A spin-4 Bose gas with collision energies 0, 1, 5, 5, 4: bounds for all particle numbers

N bosons of spin f = 4 share one spatial mode, so each has 9 states. With n_F the number of pairs of total spin F = 0, 2, 4, 6, 8,
H = n₂ + 5 n₄ + 5 n₆ + 4 n₈.
Bound the ground-state energy E_N for every N, and the energy per pair e = lim 2E_N/N².

Bounds are rounded outwards (lower ones down, upper ones up), and the certificate's constant and x_F terms down. Gaps and percentages come from the printed numbers, and pair fractions are rounded to sum to 1.

The energy per pair is linear in the fractions x_F of pairs with each F, and any condensate bounds it from above. In one Zeeman state the x_F are squared Clebsch–Gordan coefficients, and the energies are about 4 for |4⟩, 4.467 for |3⟩, 4.569 for |2⟩, 3.743 for |1⟩ and 3.487 for |0⟩. The lowest has x = (1/9, 100/693, 162/1001, 20/99, 490/1287). Among all superpositions of two Zeeman states, the following have the two lowest interior minima. The state √p |4⟩ + √(1 − p) |−4⟩ has 4 p² + 4 (1 − p)² + (6976/2145) p(1 − p), which is 6034/2145 ≤ 2.814 at p = 1/2. The state √p |1⟩ + √(1 − p) |−1⟩ has at most 3.7426 p² + 3.7426 (1 − p)² + 5.1350 p(1 − p), which is at most 3.156 at p = 1/2. A search over all 9 amplitudes finds nothing below the best of these, so e ≤ 2.814, with x ≈ (0.111, 0.283, 0.098, 0.008, 0.500).

For k = 1, …, 8, the rank-k multipole's square, N + 2 Σ R_k(F) n_F with the 6j symbol R_k(F) = 9{4 4 F; 4 4 k}, isn't negative. So G_k = Σ R_k(F) x_F ≥ −1/(N − 1), which tends to 0. Minimizing over the x_F under such conditions bounds e from below. Start from e ≥ 0 at x₀ = 1, and each time impose the violated one that gains most. Only the closest runners-up are named, and bounds come from the unrounded minima.
1. G₃ = (−770 x₀ − 167 x₂ + 365 x₄ − 119 x₆ + 196 x₈)/770 is −1 there. Imposing G₃ ≥ 0 gives e ≥ 2.255, at x₂ = 365/532 and x₄ = 167/532. In its place, G₁ (which was −1.0) would give 2.222, G₇ (which was −1.0) would give 0.797 and G₅ (which was −1.0) would give 0.698.
2. G₆ = (2860 x₀ − 1469 x₂ + 1030 x₄ + 601 x₆ + 16 x₈)/2860 is −0.239 there. Imposing G₆ ≥ 0 gives e ≥ 2.593, at x₀ ≈ 0.0956, x₂ ≈ 0.4822 and x₄ ≈ 0.4222. In its place, G₁ (which was −0.74) would give 2.519 and G₄ (which was −0.18) would give 2.471.
3. G₁ = (−20 x₀ − 17 x₂ − 10 x₄ + x₆ + 16 x₈)/20 is −0.717 there. Imposing G₁ ≥ 0 gives e ≥ 2.784, at x₀ = 1/9, x₂ = 200/693, x₄ = 2/21 and x₈ = 50/99. In its place, G₄ (which was −0.075) would give 2.677.
All 8 now hold. As Σ x_F = 1,
x₂ + 5 x₄ + 5 x₆ + 4 x₈ ≥ 2.7847 + 3.903 G₃ + 1.385 G₆ + 0.2673 G₁ + 2.514 x₆,
so for every N, 2.7847 N(N − 1) − 5.5553 N ≤ 2E_N ≤ (6034/2145) N(N − 1). This certificate is rounded.

Unrounded, the best condensate has G₁ = 0, G₂ ≈ 0.51, G₃ = 0, G₄ ≈ 0.098, G₅ = 0, G₆ ≈ 0.0056, G₇ = 0, G₈ ≈ 0.26. With its energy rounded up to 2.814, the excess of 0.0293 over 2.7847 comes from the certificate's terms (multiplier times value in the unrounded state), led by 2.514·0.00808 for x₆ (69%) and 1.385·0.00559 for G₆ (26%). The other 5% is rounding.

Any q of the bosons have at least the q-particle ground energy, so that energy per pair also bounds e. It can be taken for the plain H, or after subtracting the best multiples of the G_k.
q | levels | e ≥, plain | e ≥, with G_k | gap | time
2 | 5 | 0.000 | 2.784 | 2.4% | <1 ms
3 | 13 | 1.813 | 2.786 | 2.2% | 0.1 s
4 | 33 | 1.813 | 2.789 | 2.0% | 0.3 s
6 | 151 | 2.217 | 2.794 | 1.6% | 0.4 s
8 | 526 | 2.389 | 2.797 | 1.4% | 1 s
Gaps are shares of 61/15 − 2.814, the gain over the mean pair energy. So 2.797 ≤ e ≤ 2.814, with the lower bound from the row q = 8, whose own certificate isn't printed. With the energy capped at that upper bound, the linear program proves that the optimal condensate has 0.107 ≤ x₀ and a spin per boson, √(20 G₁), of at most 0.63.

At finite N, the bounds on E_N are:
N | ≥ (same certificate) | ≥ (linear program at this N) | ≤ (diagonalization) | ≤ (condensate)
6 | 25.1 | 30.2 | 33.3 | 42.2
8 | 55.7 | 60.4 | 66.9 | 78.8
9 | 75.2 | 79.3 | 89.5 | 101.3
12 | 150.4 | 151.1 | 168.0 | 185.7
16 | 289.7 | 289.7 | 314.0 | 337.6